The Neumann gap of a polyomino of 21 squares

· · A · · · · ·
· · B · · · · ·
· · C · D · · ·
· E F G H · · ·
· · · I J K L M
N O P Q R · · ·
· · · S T U · ·

With ∂ψ/∂n = 0 on the boundary of these 21 unit squares, the continuum −∇² has λ₁ = 0. Bound λ₂. Does the Payne–Weinberger bound for convex regions survive?

Bounds are rounded outwards (lower ones down, upper ones up). Widths and ratios come from the printed bounds.

Let m be the mean of ψ on a square. Over adjacent pairs, Σ(m − m′)² ≤ ∫|∇ψ|², and the variance within the squares is at most ∫|∇ψ|²/π². Adding the variances between and within them gives 1/λ₂ ≤ 1/a + 1/π², where a is the gap of the squares' graph Laplacian.

Dropping HJ, QR and ST leaves a tree. Join every pair of squares by its path. By Cauchy–Schwarz, 21/a is at most the largest total length of the paths through one link.

link | smaller side | sizes | each side's summed distances to it | total length
GI | ABCDEFGH | 8, 13 | 15, 31 | 8×13 + 13×15 + 8×31 = 547
IJ | JKLMRTU | 7, 14 | 12, 35 | 7×14 + 14×12 + 7×35 = 511
FG | ABCEF | 5, 16 | 7, 47 | 5×16 + 16×7 + 5×47 = 427
IQ | NOPQS | 5, 16 | 7, 42 | 5×16 + 16×7 + 5×42 = 402
CF | ABC | 3, 18 | 3, 64 | 3×18 + 18×3 + 3×64 = 300
PQ | NOP | 3, 18 | 3, 59 | 3×18 + 18×3 + 3×59 = 285
JK | KLM | 3, 18 | 3, 55 | 3×18 + 18×3 + 3×55 = 273
JR | RTU | 3, 18 | 3, 55 | 3×18 + 18×3 + 3×55 = 273
BC | AB | 2, 19 | 1, 82 | 2×19 + 19×1 + 2×82 = 221
OP | NO | 2, 19 | 1, 77 | 2×19 + 19×1 + 2×77 = 211
KL | LM | 2, 19 | 1, 73 | 2×19 + 19×1 + 2×73 = 203
RT | TU | 2, 19 | 1, 73 | 2×19 + 19×1 + 2×73 = 203
GH | DH | 2, 19 | 1, 56 | 2×19 + 19×1 + 2×56 = 169
AB | A | 1, 20 | 0, 101 | 20 + 101 = 121
NO | N | 1, 20 | 0, 96 | 20 + 96 = 116
LM | M | 1, 20 | 0, 92 | 20 + 92 = 112
TU | U | 1, 20 | 0, 92 | 20 + 92 = 112
DH | D | 1, 20 | 0, 75 | 20 + 75 = 95
EF | E | 1, 20 | 0, 69 | 20 + 69 = 89
QS | S | 1, 20 | 0, 64 | 20 + 64 = 84

So a ≥ 21/547 and λ₂ ≥ 0.0382. The full Laplacian has the diagonal (1, 2, 2, 1, 1, 3, 3, 3, 3, 4, 2, 2, 1, 1, 2, 2, 4, 3, 2, 3, 1). With 0.0945 taken off it, the pivots are 0.906, 0.801, 0.657, 0.906, 0.906, 0.280, −0.670, 3.29, 3.72, 3.52, 1.62, 1.29, 0.130, 0.906, 0.801, 0.657, 2.10, 1.86, 1.29, 1.11, 0.0033. Only G's is negative, so a > 0.0945 and λ₂ ≥ 0.0936. From above, try a bilinear ψ with these corner values:

  ·   ·  19  19   ·   ·   ·   ·   ·
  ·   ·  18  18   ·   ·   ·   ·   ·
  ·   ·  14  14   1   1   ·   ·   ·
  ·  10  10   8   1   0   ·   ·   ·
  ·  10   9   3   0  −2  −4  −5  −6
−11 −10  −8  −4  −3  −3  −4  −5  −6
−11 −10  −8  −6  −5  −5  −6   ·   ·
  ·   ·   ·  −6  −6  −6  −6   ·   ·

Summed from A to U, ∫|∇ψ|² = (6 + 96 + 160 + 4 + 4 + 166 + 220 + 28 + 172 + 34 + 16 + 6 + 6 + 6 + 24 + 64 + 30 + 24 + 4 + 6 + 4)/6 = 180, ∫ψ² = (12324 + 9264 + 4840 + 22 + 3424 + 2104 + 430 + 16 + 118 + 160 + 388 + 732 + 1092 + 3972 + 2928 + 1552 + 744 + 588 + 1192 + 1092 + 1192)/36 = 8029/6 and ∫ψ = −1. Without its mean, ψ gives λ₂ ≤ 0.135. On triangles of diameter h, Crouzeix–Raviart elements with Liu's correction, and conforming linear ones, give these lower and upper bounds:

h | edges | lower | upper | width/upper | time
1 | 145 | 0.105 | 0.136 | 23% | 10 ms
1/2 | 542 | 0.113 | 0.126 | 10% | 30 ms
1/4 | 2092 | 0.1170 | 0.1220 | 4.1% | 60 ms
1/8 | 8216 | 0.1185 | 0.1205 | 1.7% | 0.4 s (also bounding λ₃ to λ₆)

The farthest corners are 8 apart across and 2 in height. For a convex region, Payne and Weinberger would give λ₂ ≥ π²/68 = 0.145. Here that is false: it is 1.20 times the upper bound 0.1205, and the bilinear trial state already refutes it.